Proving the ground-state spin of a seven-site cluster with 13 bonds as the repulsion varies

The seven sites have one orbital each, and the 13 bonds are 1–2–3–4, 1–3, 1–4, 1–5, 1–6, 1–7, 2–4, 2–5, 2–7, 3–5 and 3–6. The Hamiltonian is H = −t Σ hᵢⱼ + U Σ nᵢ↑nᵢ↓, where hᵢⱼ = Σσ (c†ᵢσ cⱼσ + h.c.) hops along a bond. Here t = −1, so energies are in units of |t|.

E(S) is the finite model's lowest energy with nine electrons and total spin S. Which spin is lowest at each point of 2 ≤ U ≤ 8?

Lower bounds are rounded down, intervals where the spin is proved are rounded inwards, and those that contain a crossing outwards. Percentages come from the printed intervals.

The one-electron levels are −2.173, −1.618, −1.139, 0, 0.196, 0.618 and 4.116, so nine free electrons leave an open shell, with one in the orbital at 0.196. Values on a grid prove nothing in between, but each E is a minimum of functions linear in U, and so is concave. It therefore lies above the chord through any two lower bounds, between their points, and below the straight line ⟨H(U)⟩ of any one trial state, whose slope is that state's number of doubly occupied sites. The lower bounds below come from verified Cholesky factorizations (the numbers of multiplets are 490 for S = 1/2 and 224 for S = 3/2; 0.7 s in all), and the lines from the lowest state at each point, rounded upwards.

U | E(1/2) ≥ | line above E(1/2) | E(3/2) ≥ | line above E(3/2) | other spins ≥
2 | −4.2966 | −9.1676 + 2.4356U | −4.2098 | −8.9198 + 2.3551U | 0.2089
3 | −1.9092 | −8.9441 + 2.3451U | −1.8826 | −8.7849 + 2.3009U | 2.2089
3.6 | −0.5149 | −8.8089 + 2.304U | −0.5108 | −8.6907 + 2.2723U | 3.4089
4 | 0.4019 | −8.7197 + 2.2805U | 0.3945 | −8.6245 + 2.2548U | 4.2089
4.8 | 2.2098 | −8.5453 + 2.2407U | 2.1855 | −8.4872 + 2.2236U | 5.8089
6 | 4.8695 | −8.2978 + 2.1946U | 4.8296 | −8.2785 + 2.1848U | 8.2089
8 | 9.2017 | −7.9303 + 2.1416U | 9.1483 | −7.948 + 2.1371U | 12.2089

The lines above E(3/2) from U = 6 and 8 meet at U ≈ 6.92872, at a height of 6.8594. The nearest rival chord, under E(1/2), is at 6.8812 there and clears both ends too, so S = 3/2 on that whole interval. Between U = 3.6 and 4, the chord under E(3/2) minus the line −8.8089 + 2.304U above E(1/2) goes from 0.0037 to −0.0126, which gives S = 1/2 from 3.6 up to 3.69. Between U = 4 and 3.6, the chord under E(1/2) minus the line −8.6245 + 2.2548U above E(3/2) goes from 0.0072 to −0.00768, which gives S = 3/2 from 4 down to 3.81. The points were chosen one at a time, each near the middle of a long stretch that was still open. Using every interval's chords and the lines from its two ends, they decide this much:

point added | proved | share of the range left open
2 and 8 | S = 1/2 on (2, 2.41); S = 3/2 on (7.54, 8) | 86%
4 | S = 1/2 on (2, 2.64); S = 3/2 on (3.93, 4.13) and (7.16, 8) | 72%
6 | S = 1/2 on (2, 2.64); S = 3/2 on (3.93, 4.34) and (5.2, 8) | 36%
3 | S = 1/2 on (2, 3.38); S = 3/2 on (3.88, 4.34) and (5.2, 8) | 23%
4.8 | S = 1/2 on (2, 3.38); S = 3/2 on (3.88, 8) | 8.3%
3.6 | S = 1/2 on (2, 3.69); S = 3/2 on (3.81, 8) | 2.0%

The doublet and the quartet cross somewhere in 3.69 ≤ U ≤ 3.81. At U = 3.6 their lines' slopes are 2.304 and 2.2723, so raising U favours the quartet.